A copper complex with 6 nuclei, in a field

An electron spin 1/2 has H = 70 Sᶻ + Σ A S·I (model values, MHz) with 1 × ¹⁴N (I = 1, A = 15), 4 × ³⁵Cl (I = 3/2, A = 4) and 1 × ⁶³Cu (I = 3/2, A = −20). Bound the lowest energy E at M = Sᶻ + Σ Iᶻ = −4, 0 and 5.

Bounds are rounded outwards (lower ones down, upper ones up), and the pieces' minima and the coefficients in Hψ/ψ are rounded down. Gains and percentages come from the printed bounds.

A star of bonds has no sign problem, so by Perron–Frobenius each group's total spin K is maximal in the lowest state, K = (1, 6, 3/2). Give each a piece A S·K + βSᶻ − μm, with m = Sᶻ + Kᶻ. These sum to H − μM if Σβ = 70 + 2μ, and then E ≥ μM + the sum of their minima. Their lower Breit–Rabi levels are −A/4 − μm − ½√(A²(K+½)² + 2Aβm + β²), or AK/2 ± β/2 − μm in the stretched states m = ±(K+½). With μ = 0, β = (53, 17, 0) gives E ≥ −35.806 − 21.695 − 15.000 = −72.501 at every M.

Barta's bound is E ≥ min Hψ/ψ for any ψ > 0, with the off-diagonal elements made negative. View a group as 2K qubits with n up, and take ψ = Π zⁿ. To the diagonal energy, flip-flops add −Σ|A|z(2K − n)/2 with the electron up, and −Σ|A|n/(2z) with it down.

M = −4. The basis state Sᶻ = −1/2, Kᶻ = (1, −3, −3/2) gives E ≤ −(70 + 15×1 − 4×3 + 20×3/2)/2 = −51.5. With μ = −2.5 the minima are:
  A = 15, β = 25.5, at m = 1/2: −3.75 + 1.25 − ½√(22.5² + 382.5 + 25.5²) ≥ −22.116
  A = 4, β = 48, at m = −7/2: −1 − 8.75 − ½√(26² − 1344 + 48²) ≥ −29.974
  A = −20, β = −8.5, at m = −2 (stretched): −15 + 4.25 − 5 ≥ −15.750
So E ≥ −22.116 − 29.974 − 15.750 + 10 = −57.84. With z = (2.4, 1.3, 1), Hψ/ψ is at least:
  electron up, Σn = 4: −66.7 + 25.5n₁ + 4.6n₂, least at (0, 1, 3): −62.1
  electron down, Σn = 5: −30.5 − 10.625n₁ − 3.539n₂, least at (2, 3, 0): −62.367
So E ≥ −62.367 by Barta. Diagonalizing 23 states certifies [−54.934, −54.933], with ⟨Kᶻ⟩ ≈ (0.85, −2.98, −1.42).

M = 0. The basis state Sᶻ = −1/2, Kᶻ = (1, 1, −3/2) gives E ≤ −(70 + 15×1 + 4×1 + 20×3/2)/2 = −59.5. With μ = −1.7 the minima are:
  A = 15, β = 29.6, at m = 1/2: −3.75 + 0.85 − ½√(22.5² + 444 + 29.6²) ≥ −24.269
  A = 4, β = 43, at m = 1/2: −1 + 0.85 − ½√(26² + 172 + 43²) ≥ −26.117
  A = −20, β = −6, at m = −2 (stretched): −15 + 3 − 3.4 ≥ −15.400
So E ≥ −24.269 − 26.117 − 15.400 = −65.786. With z = (2.77, 2.77, 1), Hψ/ψ is at least:
  electron up, Σn = 8: −107.53 + 28.275n₁ + 7.54n₂, least at (0, 5, 3): −69.83
  electron down, Σn = 9: −30.5 − 10.208n₁ − 2.723n₂, least at (2, 7, 0): −69.977
So E ≥ −69.977 by Barta. Diagonalizing 24 states certifies [−62.833, −62.832], with ⟨Kᶻ⟩ ≈ (0.90, 0.99, −1.43).

M = 5. The basis state Sᶻ = −1/2, Kᶻ = (1, 6, −3/2) gives E ≤ −(70 + 15×1 + 4×6 + 20×3/2)/2 = −69.5. With μ = −0.9 the minima are:
  A = 15, β = 52, at m = 1/2: −3.75 + 0.45 − ½√(22.5² + 780 + 52²) ≥ −34.885
  A = 4, β = 19.2, at m = 11/2: −1 + 4.95 − ½√(26² + 844.8 + 19.2²) ≥ −17.784
  A = −20, β = −3, at m = −2 (stretched): −15 + 1.5 − 1.8 ≥ −15.300
So E ≥ −34.885 − 17.784 − 15.300 − 4.5 = −72.469. With z = (3.9, 9.5, 1), Hψ/ψ is at least:
  electron up, Σn = 13: −286 + 36.75n₁ + 21n₂, least at (0, 10, 3): −76
  electron down, Σn = 14: −30.5 − 9.424n₁ − 2.211n₂, least at (2, 12, 0): −75.88
So E ≥ −76 by Barta. Diagonalizing 20 states certifies [−70.91215, −70.91214], with ⟨Kᶻ⟩ ≈ (0.98, 5.99, −1.48).

Each bound's distance from the upper end of E's enclosure, relative to that end's gain below the basis state. The last two bounds optimize a log ψ that is quadratic in the n's:
M | gain | pieces | Barta | quadratic, lower | quadratic, upper
−4 | 3.433 | 85% | 217% | −55.65 (21%) | −54.911 (0.64%)
0 | 3.332 | 89% | 214% | −63.42 (18%) | −62.807 (0.75%)
5 | 1.41214 | 110% | 360% | −70.9143 (0.15%) | −70.91199 (0.011%)